Do the charges −1, −1.1 and 1.1 bind at masses 1, 1/4 and 1/2?

In the 3D continuum (ħ = 1), three particles with masses 1, 1/4 and 1/2 and charges −1, −1.1 and 1.1 have
H = p₁²/2 + 2p₂² + p₃² + 1.1/r₁₂ − 1.1/r₁₃ − 1.21/r₂₃.
E is the bottom of the spectrum at zero total momentum.

Final and intermediate bounds are rounded outwards (lower ones down, upper ones up), with their coefficients rounded in the safe direction. Percentages come from the printed numbers.

1. The threshold. The atom 13 has reduced mass 1/3 and energy −121/600 and the atom 23 has reduced mass 1/6 and energy −14641/120000, so binding means E < −121/600 ≈ −0.20167. Far away, particle 2 feels −0.11/r, which guarantees some binding but not how much.

2. One exponential. Any state's mean energy bounds E from above. Put r₁₂ = x + y, r₁₃ = x + z, r₂₃ = y + z, with volume r₁₂r₁₃r₂₃ dx dy dz. For the weight exp(−αx − βy − γz), let Π = αβγ. In units of 1/Π³, the overlap (the integral of 1) is 2(α + β + γ)(αβ + αγ + βγ) − 4Π, and the integral of 1/r₁₂ is 2α²β² + (α + β + γ)Π. By parts, ψ = e^(−F) has ⟨p²⟩ = ⟨∇²F⟩/2. Between two exponentials with exponents a, b and a′, b′ at a particle, its p² gives (a + b)(a′ + b′) − (ab′ + a′b)(1 − cos θ), with θ the angle there, and the integral of 1 − cos θ₁ is 4α²(β + γ). Take ψ = exp(−13r₁₃/2 − r₂₃/2).
ψ² has (α, β, γ) = (13, 1, 14), Π = 182 and overlap 2·28·209 − 4·182 = 10976. 1/r₁₂ gives 2·13² + 5096 = 5434, 1/r₁₃ gives 2·182² + 5096 = 71344 and 1/r₂₃ gives 2·14² + 5096 = 5488.
Then p₁² gives (13/2)·71344 = 463736, p₂² gives (1/2)·5488 = 2744 and p₃² gives (13/2)·71344 + (1/2)·5488 = 466480. The kinetic energy is (1/2)·463736 + 2·2744 + 466480 = 703836 and the net attraction is −1.1·5434 + 1.1·71344 + 1.21·5488 = 79141.48.
Multiplying the exponents by λ gives ⟨H⟩ ≤ 64.125λ² − 7.21041λ. At λ ≈ 0.05622, E ≤ −7.21041²/(4·64.125) ≤ −0.20269. That is 0.51% below −121/600.

3. Two exponentials. Take ψ = φ + χ/2, with φ = exp(−12r₁₃ − r₂₃) and χ = exp(r₁₂ − 7r₁₃ − 8r₂₃).
φ² has (α, β, γ) = (24, 2, 26), Π = 1248 and overlap 2·52·724 − 4·1248 = 70304. 1/r₁₂ gives 2·48² + 64896 = 69504, 1/r₁₃ gives 2·624² + 64896 = 843648 and 1/r₂₃ gives 2·52² + 64896 = 70304.
Then p₁² gives 12·843648 = 10123776, p₂² gives 70304 and p₃² gives 12·843648 + 70304 = 10194080. The kinetic energy is (1/2)·10123776 + 2·70304 + 10194080 = 15396576 and the net attraction is −1.1·69504 + 1.1·843648 + 1.21·70304 = 936626.24.
φχ has (α, β, γ) = (18, 8, 28), Π = 4032 and overlap 2·54·872 − 4·4032 = 78048. 1/r₁₂ gives 2·144² + 217728 = 259200, 1/r₁₃ gives 2·504² + 217728 = 725760 and 1/r₂₃ gives 2·224² + 217728 = 318080. The three 1 − cos θ give 46656, 11776 and 81536.
Then p₁² gives 72·78048 + 12·46656 = 6179328, p₂² gives 7·78048 + 11776 = 558112 and p₃² gives 195·78048 − 103·81536 = 6821152. The kinetic energy is (1/2)·6179328 + 2·558112 + 6821152 = 11027040 and the net attraction is −1.1·259200 + 1.1·725760 + 1.21·318080 = 898092.8.
χ² has (α, β, γ) = (12, 14, 30), Π = 5040 and overlap 2·56·948 − 4·5040 = 86016. 1/r₁₂ gives 2·168² + 282240 = 338688, 1/r₁₃ gives 2·360² + 282240 = 541440 and 1/r₂₃ gives 2·420² + 282240 = 635040.
Then p₁² gives −338688 + 7·541440 = 3451392, p₂² gives −338688 + 8·635040 = 4741632 and p₃² gives 7·541440 + 8·635040 = 8870400. The kinetic energy is (1/2)·3451392 + 2·4741632 + 8870400 = 20079360 and the net attraction is −1.1·338688 + 1.1·541440 + 1.21·635040 = 991425.6.
Relative to φ², the other two have the weights (13/42)³ ≈ 0.02965393 and (1/4)·(26/105)³ ≈ 0.003795702. The sums are about 72944.92 for the norm, 15799790 for the kinetic energy and 967021.4 for the attraction.
Multiplying the exponents by λ gives ⟨H⟩ ≤ 216.599λ² − 13.2568λ. At λ ≈ 0.03060, E ≤ −13.2568²/(4·216.599) ≤ −0.20284.

Result: E ≤ −0.20284. The system is bound by at least 0.20284 − 121/600 ≥ 0.00117, or about 0.58% of the atom's binding energy. A large basis gives −0.20345 (uncertified), so the proof finds about 66% of the binding.
Step 3's state has ⟨1/r₁₂⟩ ≤ 0.0330, ⟨1/r₁₃⟩ ≈ 0.364 and ⟨1/r₂₃⟩ ≈ 0.0345. So it stays below −121/600 while the coefficient of 1/r₁₂ is under 1.1 + 0.00117/0.0330 ≥ 1.135.

Second case. Three particles with masses 1, 1/4 and 1/2 and charges −1, −1 and 1.2 have
H = p₁²/2 + 2p₂² + p₃² + 1/r₁₂ − 1.2/r₁₃ − 1.2/r₂₃.

1. The threshold. The atom 13 has reduced mass 1/3 and energy −0.24 and the atom 23 has reduced mass 1/6 and energy −0.12, so binding means E < −0.24. Far away, particle 2 feels −1/(5r), which guarantees some binding but not how much.

2. One exponential. Take ψ = exp(−5r₁₃ − r₂₃/2).
ψ² has (α, β, γ) = (10, 1, 11), Π = 110 and overlap 2·22·131 − 4·110 = 5324. 1/r₁₂ gives 2·10² + 2420 = 2620, 1/r₁₃ gives 2·110² + 2420 = 26620 and 1/r₂₃ gives 2·11² + 2420 = 2662.
Then p₁² gives 5·26620 = 133100, p₂² gives (1/2)·2662 = 1331 and p₃² gives 5·26620 + (1/2)·2662 = 134431. The kinetic energy is (1/2)·133100 + 2·1331 + 134431 = 203643 and the net attraction is −2620 + 1.2·26620 + 1.2·2662 = 32518.4.
Multiplying the exponents by λ gives ⟨H⟩ ≤ 38.25λ² − 6.10788λ. At λ ≈ 0.07984, E ≤ −6.10788²/(4·38.25) ≤ −0.24383. That is 1.6% below −0.24.

3. Two exponentials. Take ψ = φ + χ/2, with φ = exp(−r₁₂ − 10r₁₃) and χ = exp(3r₁₂ − 9r₁₃ − 7r₂₃).
φ² has (α, β, γ) = (22, 2, 20), Π = 880 and overlap 2·44·524 − 4·880 = 42592. 1/r₁₂ gives 2·44² + 38720 = 42592, 1/r₁₃ gives 2·440² + 38720 = 425920 and 1/r₂₃ gives 2·40² + 38720 = 41920.
Then p₁² gives 42592 + 10·425920 = 4301792, p₂² gives 42592 and p₃² gives 10·425920 = 4259200. The kinetic energy is (1/2)·4301792 + 2·42592 + 4259200 = 6495280 and the net attraction is −42592 + 1.2·425920 + 1.2·41920 = 518816.
φχ has (α, β, γ) = (17, 5, 26), Π = 2210 and overlap 2·48·657 − 4·2210 = 54232. 1/r₁₂ gives 2·85² + 106080 = 120530, 1/r₁₃ gives 2·442² + 106080 = 496808 and 1/r₂₃ gives 2·130² + 106080 = 139880. The three 1 − cos θ give 35836, 4300 and 59488.
Then p₁² gives 66·54232 + 21·35836 = 4331868, p₂² gives 4·54232 − 7·4300 = 186828 and p₃² gives 160·54232 − 70·59488 = 4512960. The kinetic energy is (1/2)·4331868 + 2·186828 + 4512960 = 7052550 and the net attraction is −120530 + 1.2·496808 + 1.2·139880 = 643495.6.
χ² has (α, β, γ) = (12, 8, 32), Π = 3072 and overlap 2·52·736 − 4·3072 = 64256. 1/r₁₂ gives 2·96² + 159744 = 178176, 1/r₁₃ gives 2·384² + 159744 = 454656 and 1/r₂₃ gives 2·256² + 159744 = 290816.
Then p₁² gives −3·178176 + 9·454656 = 3557376, p₂² gives −3·178176 + 7·290816 = 1501184 and p₃² gives 9·454656 + 7·290816 = 6127616. The kinetic energy is (1/2)·3557376 + 2·1501184 + 6127616 = 10908672 and the net attraction is −178176 + 1.2·454656 + 1.2·290816 = 716390.4.
Relative to φ², the other two have the weights (88/221)³ ≈ 0.06313515 and (1/4)·(55/192)³ ≈ 0.005876576. The sums are about 46393.6 for the norm, 7004650 for the kinetic energy and 563653 for the attraction.
Multiplying the exponents by λ gives ⟨H⟩ ≤ 150.984λ² − 12.1493λ. At λ ≈ 0.04023, E ≤ −12.1493²/(4·150.984) ≤ −0.24440.

Result: E ≤ −0.24440. The system is bound by at least 0.24440 − 0.24 = 0.0044, or about 1.8% of the atom's binding energy. A large basis gives −0.24537 (uncertified), so the proof finds about 82% of the binding.
Step 3's state has ⟨1/r₁₂⟩ ≤ 0.0445, ⟨1/r₁₃⟩ ≈ 0.399 and ⟨1/r₂₃⟩ ≈ 0.0455. So it stays below −0.24 while the coefficient of 1/r₁₂ is under 1 + 0.0044/0.0445 ≥ 1.098.